From density inequalities to an energy bound: Cs³¹⁺

Cs³¹⁺ (chromium-like caesium) has 24 electrons and a fixed nucleus, with H = Σᵢ(−½∇ᵢ² − 55/rᵢ) + W (continuum, nonrelativistic, atomic units), where W sums 1/rᵢⱼ over 276 pairs. A state with density ρ has kinetic energy T ≥ K∫ρ^(5/3) with K = 2.235 (Lieb–Thirring, with Frank, Hundertmark, Jex and Nam's constant), and ⟨W⟩ ≥ D(ρ) − C∫ρ^(4/3) with C = 1.68 (Lieb–Oxford), where D is the Hartree energy. Use them to bound Cs³¹⁺'s lowest energy E.

Bounds are rounded outwards (lower ones down, upper ones up). Gaps and percentages come from the printed numbers.

The Hartree–Fock determinant [Ar] 3d⁶ ⁵D gives E ≤ −6942. It has T = 6942 against K∫ρ^(5/3) = 5064, and a repulsion 141 below its Hartree energy against the allowance C∫ρ^(4/3) = 300 (ρ spherically averaged). So Lieb–Thirring gives away 1878, or 27% of T, and Lieb–Oxford 159.

Without W, Lieb–Thirring gives E ≥ −1.471 × 55² × 24^(1/3) ≥ −12836, where the exact shells give −55²(2/2 + 8/8 + 14/18) ≥ −8403. To keep W, use D(ρ) ≥ ∫Vρ − D(σ), which drops D(ρ − σ) ≥ 0. Here σ is a sum of Gaussians of charges q and radii a, with the potential V = Σq erf(r/a)/r. Then E ≥ 24μ − D(σ) + ∫min[Kρ^(5/3) − Cρ^(4/3) − (55/r − V + μ)ρ], minimized over ρ at each point. With (q, a) = (0.28, 0.0042), (1.7, 0.02), (6.5, 0.062), (15.7, 0.17) and μ = −76, E ≥ −11090. That is still 2687 below the bare shells.

Instead, apply Lieb–Thirring only to a share ε of T, just to tame the concave term, and keep the rest exact. As f(ρ) = εKρ^(5/3) − Cρ^(4/3) ≥ −C²ρ/(4εK), that costs about εT + 24C²/(4εK) = 6942ε + 7.58/ε, which suggests ε ≈ 0.033. The full bound is best at ε = 0.032, which leaves 24 electrons in h = −0.484∇² − 55/r + V − C²/(0.128K), a shift of about 9.87. Then (q, a) = (1.3, 0.016), (6.7, 0.07), (16.1, 0.23) gives D(σ) ≤ 1493.18 (the unrounded sum of self-energies near 42.1, 256, 450 and cross terms near 137, 102, 506) and, per electron, the lower bounds 1s² −1338.34, 2s² −249.79, 2p⁶ −238.17, 3s² −90.60, 3p⁶ −86.03, 3d⁶ −78.09, so E ≥ −5771.20 − 1493.18 ≥ −7265.

A better line under f is a tangent to its convex envelope g, taken at the local value of σ: f(ρ) ≥ g(σ) + g′(σ)(ρ − σ). For ε = 0.044, g = f above ρ = (C/(2εK))³ = 623, where the determinant has about 7.2 electrons. Now h = −0.478∇² − 55/r + V + g′(σ), with (q, a) = (0.17, 0.0082), (1.3, 0.019), (6.3, 0.071), (16.1, 0.22). The tables give its terms at a few radii (adding V's parts as rounded), and then its filled levels beside the unscreened ones.

r | σ | V | g′(σ)
0.02 | 14600 | 8 + 56 + 98 + 82 = 244 | 43.2
0.05 | 2220 | 3 + 26 + 86 + 81 = 196 | −1.33
0.1 | 656 | 2 + 13 + 60 + 77 = 152 | −7.09
0.2 | 120 | 0.8 + 6.5 + 31.5 + 64.5 = 103.3 | −7.18
0.5 | 1.55 | 0.3 + 2.6 + 12.6 + 32.2 = 47.7 | −7.18

subshell | electrons | −55²/(1.912n²) | determinant's orbital energy | level ≥
1s | 2 | −1582 | −1322 | −1301.51
2s | 2 | −396 | −246 | −245.70
2p | 6 | −396 | −234 | −236.04
3s | 2 | −176 | −84.4 | −88.24
3p | 6 | −176 | −79.5 | −84.05
3d | 6 | −176 | −71.9 | −76.39

With D(σ) ≤ 1500.72 (the unrounded sum of self-energies near 1.41, 35.5, 223, 470 and cross terms near 12.1, 16.9, 14.0, 126, 107, 495) and ∫[σg′(σ) − g(σ)] ≤ 70.93, E ≥ −5649.78 − 1500.72 − 70.93 ≥ −7222. Other shares, with σ refitted, give:

ε | constant shift: E ≥ | tangent: E ≥ | gain
0.01 | −7630 | −7629 | 1
0.02 | −7321 | −7314 | 7
0.09 | −7560 | −7286 | 274
0.2 | −8542 | −7517 | 1025

Evaluating each step in the determinant splits the gap (uncertified):

step | constant, ε = 0.032 | tangent, ε = 0.044
Lieb–Oxford | 159.0 | 159.0
Lieb–Thirring on εT | 60.1 | 82.6
replacing f by a line | 98.6 | 33.9
D(ρ − σ) | 0.4 | 0.5
the rest (orbital relaxation, mesh and rounding) | 4.9 | 4.0

The pointwise, constant and tangent bounds miss the determinant by 60%, 4.7% and 4.0% of its energy. In the last, Lieb–Oxford causes 57% of the gap. The bound −7222 closes 81% of the bare shells' gap. Onsager's smearing, which needs no share of T, gives the best bound, E ≥ −7070. The pointwise, constant and tangent bounds took 0.5, 0.8 and 4 seconds, but the constant one started from the σ of Onsager's bound, which took 2.